Order of two Bloch levels at Γ in a tetragonal lattice with space group P4₂cm

A particle in the infinite continuum has H = −∇² + V, with

V = 0.4 C₁ + 0.6 C₂ + 0.3 C₃
C₁ = cos x + cos y
C₂ = sin x sin y sin z
C₃ = sin 2x sin y cos z + sin x sin 2y cos z

The coordinates are the phases bᵢ·r of the cell's reciprocal basis, so ∇² = ∂x² + ∂y² + 1.5∂z², with energies in units of ħ²b₁²/2m. Reciprocal vectors G = (h, j, l) have integer entries, and |G|² = h² + j² + 1.5l².

At Bloch vector k = (0, 0, 0), sector A is even under (x, y, z) → (x, −y, z + π), and odd under (−x, y, z + π). Sector B is even under (−x, y, z + π), and odd under (−y, −x, z). Bound their lowest levels, E_A and E_B, and Δ = E_B − E_A.

Bounds are rounded outwards (lower ones down, upper ones up). Percentages, and bounds on Δ for this V, come from the printed numbers.

Term by term V ≥ −(0.4×2 + 0.6×1 + 0.3×2) = −2, and subdividing the cell proves V ≥ v = −1.09.

Sector A has symmetrized waves of kinetic energy 1, 2, 2.5, …, of which 19 are needed.

function | kinetic energy t | mean square
f₁ = sin x | 1 | 1/2
f₂ = sin x cos y | 2 | 1/4
f₃ = sin y sin z | 2.5 | 1/4
f₄ = sin y cos z | 2.5 | 1/4
f₅ = cos x sin y cos z | 3.5 | 1/8
f₆ = sin 2x | 4 | 1/2
f₇ = sin 2x cos y | 5 | 1/4
f₈ = sin x cos 2y | 5 | 1/4
f₉ = sin 2y sin z | 5.5 | 1/4
f₁₀ = sin 2y cos z | 5.5 | 1/4
f₁₁ = cos 2x sin y sin z | 6.5 | 1/8
f₁₂ = cos 2x sin y cos z | 6.5 | 1/8
f₁₃ = cos x sin 2y cos z | 6.5 | 1/8
f₁₄ = cos 2x sin 2y sin z | 9.5 | 1/8
f₁₅ = cos 2x sin 2y cos z | 9.5 | 1/8
f₁₆ = sin 3y cos z | 10.5 | 1/4
f₁₇ = cos 3x sin y cos z | 11.5 | 1/8
f₁₈ = cos 3x sin 2y cos z | 14.5 | 1/8
f₁₉ = cos 2x sin 3y cos z | 14.5 | 1/8

C₁f₁ = f₂ + (1/2) f₆
C₂f₁ = (1/2) f₃ − (1/2) f₁₁
C₃f₁ = (1/2) f₅ + (1/2) f₁₀ − (1/2) f₁₅ − (1/2) f₁₇
Vf₁ = 0.4 f₂ + 0.3 f₃ + 0.15 f₅ + 0.2 f₆ + 0.15 f₁₀ − 0.3 f₁₁ − 0.15 f₁₅ − 0.15 f₁₇
C₁f₂ = (1/2) f₁ + (1/2) f₇ + (1/2) f₈
C₂f₂ = (1/4) f₉ − (1/4) f₁₄
C₃f₂ = (1/4) f₄ − (1/4) f₁₂ + (1/4) f₁₃ + (1/4) f₁₆ − (1/4) f₁₈ − (1/4) f₁₉
Vf₂ = 0.2 f₁ + 0.075 f₄ + 0.2 f₇ + 0.2 f₈ + 0.15 f₉ − 0.075 f₁₂ + 0.075 f₁₃ − 0.15 f₁₄ + 0.075 f₁₆ − 0.075 f₁₈ − 0.075 f₁₉

So f₁ has energy θ = 1, and squared couplings (after normalization) w₂ = 0.4²/2 = 0.08, w₃ = 0.3²/2 = 0.045, w₅ = 0.15²/4 = 0.005625, w₆ = 0.2² = 0.04, w₁₀ = 0.15²/2 = 0.01125, w₁₁ = 0.3²/4 = 0.0225, w₁₅ = 0.15²/4 = 0.005625 and w₁₇ = 0.15²/4 = 0.005625. Orthogonal to f₁ and f₂, H ≥ t + v ≥ 2.5 − 1.09 = 1.41. So E = 0.82 is a lower bound if the Schur complement of H − E on f₁ and f₂ is nonnegative. Each other function lowers that by at most the product of its couplings over t + v − E, which leaves 1/2 × [[a, b], [b, c]], with
a = 0.18 − 0.045/0.59 − 0.005625/1.59 − 0.04/2.09 − 0.01125/3.59 − 0.0225/4.59 − 0.005625/7.59 − 0.005625/9.59 ≥ 0.0716
c = 0.59 − 0.0028125/0.59 − 0.04/3.09 − 0.01125/3.59 − 0.0028125/4.59 − 0.005625/7.59 − 0.0028125/8.59 − 0.0028125/12.59 ≥ 0.5672
b = 0.2
As a > 0 and ac ≥ b², E_A ≥ 0.82. From above, f₁ + u f₂ has energy (1 + 0.4 u + u²)/(1 + 0.5 u²), and u = −0.37 gives E_A ≤ 0.926.

Sector B starts at t = 1, 4, 5, …, of which ten are needed.

function | t | mean square
g₁ = cos x − cos y | 1 | 1
g₂ = cos 2x − cos 2y | 4 | 1
g₃ = cos 2x cos y − cos x cos 2y | 5 | 1/2
g₄ = sin 2x sin y cos z − sin x sin 2y cos z | 6.5 | 1/4
g₅ = sin 2x sin y sin z − sin x sin 2y sin z | 6.5 | 1/4
g₆ = cos 3x − cos 3y | 9 | 1
g₇ = sin 3x sin y cos z − sin x sin 3y cos z | 11.5 | 1/4
g₈ = sin 3x sin y sin z − sin x sin 3y sin z | 11.5 | 1/4
g₉ = sin 3x sin 2y cos z − sin 2x sin 3y cos z | 14.5 | 1/4
g₁₀ = sin 4x sin y cos z − sin x sin 4y cos z | 18.5 | 1/4

C₁g₁ = (1/2) g₂
C₂g₁ = (1/2) g₅
C₃g₁ = (1/2) g₇
Vg₁ = 0.2 g₂ + 0.3 g₅ + 0.15 g₇
C₁g₂ = (1/2) g₁ + g₃ + (1/2) g₆
C₂g₂ = (1/2) g₈
C₃g₂ = (1/2) g₄ + (1/2) g₉ + (1/2) g₁₀
Vg₂ = 0.2 g₁ + 0.4 g₃ + 0.15 g₄ + 0.2 g₆ + 0.3 g₈ + 0.15 g₉ + 0.15 g₁₀

Here θ = 1, and w₂ = 0.2² = 0.04, w₅ = 0.3²/4 = 0.0225 and w₇ = 0.15²/4 = 0.005625. Keeping g₁ and g₂, with E = 0.9809 below 5 − 1.09:
a = 0.0191 − 0.0225/4.4291 − 0.005625/9.4291 ≥ 0.01342
c = 3.0191 − 0.08/2.9291 − 0.005625/4.4291 − 0.04/6.9291 − 0.0225/9.4291 − 0.005625/12.4291 − 0.005625/16.4291 ≥ 2.98156
b = 0.2
As a > 0 and ac ≥ b², E_B ≥ 0.9809. From above, g₁ + u g₂ has energy (1 + 0.4 u + 4 u²)/(1 + u²), and u = −0.066 gives E_B ≤ 0.9868.

So far 0.0549 ≤ Δ ≤ 0.1668, which already puts A lower. Now let P project on a sector's n functions of least kinetic energy, listed above or not. Ritz's upper bound ignores the rest. Schur's lower bound keeps the couplings to them, but lowers V to −1.09 among them. Aronszajn's lowers W = V + 1.09 ≥ 0 to WP(PWP)⁻¹PW, and also bounds the second level, which Temple's inequality needs.

sector | n | Ritz (upper) | Schur | Aronszajn | Temple | (upper − best lower)/splitting | time
A | 1 | 1.00 | 0.62 | 0.68 | −0.47 | 297% | 4 ms
A | 4 | 0.899 | 0.864 | 0.866 | 0.811 | 31% | 5 ms
A | 9 | 0.883 | 0.872 | 0.872 | 0.839 | 10% | 5 ms
A | 20 | 0.8755 | 0.8739 | 0.8739 | 0.8638 | 1.5% | 8 ms
A | 47 | 0.874098 | 0.874082 | 0.874082 | 0.873899 | 0.015% | 15 ms
A | 104 | 0.87408396 | 0.87408381 | 0.87408381 | 0.87408085 | 0.00014% | 41 ms
B | 1 | 1.000 | 0.973 | 0.974 | 0.965 | 24% | 5 ms
B | 3 | 0.9867 | 0.9808 | 0.9809 | 0.9768 | 5.4% | 6 ms
B | 7 | 0.98255 | 0.98189 | 0.98189 | 0.98046 | 0.61% | 4 ms
B | 16 | 0.9819643 | 0.9819570 | 0.9819571 | 0.9819287 | 0.0067% | 7 ms
B | 37 | 0.98195771 | 0.98195756 | 0.98195756 | 0.98195653 | 0.00014% | 9 ms

Hence 0.10787360 ≤ Δ ≤ 0.10787390, and A is lower. Among all the levels at this k (uncertified), E_A is shared by bands 2 and 3 and E_B is band 5.

First-order perturbation theory gives Δ = 0, missing the splitting. Second order gives 1 − 0.08/1 − 0.045/1.5 − 0.005625/2.5 − 0.04/3 − 0.01125/4.5 − 0.0225/5.5 − 0.005625/8.5 − 0.005625/10.5 ≈ 0.866628 for A, which is provably too low, by about 6.9% of |Δ|. For B it gives 1 − 0.04/3 − 0.0225/5.5 − 0.005625/10.5 ≈ 0.982040, which is provably too high, by about 0.076% of |Δ|.

By Hellmann–Feynman, ⟨C⟩ is a level's slope in that term's amplitude. Every term has mean 0 in f₁ and g₁. The means in the converged states are uncertified, and the last column is proved.

term | mean in state A | in state B | Δ without the term
C₁ | −0.41 | −0.07 | [0.0348, 0.0349]
C₂ | −0.10 | −0.01 | [0.0811, 0.0812]
C₃ | −0.04 | −0.004 | [0.101, 0.102]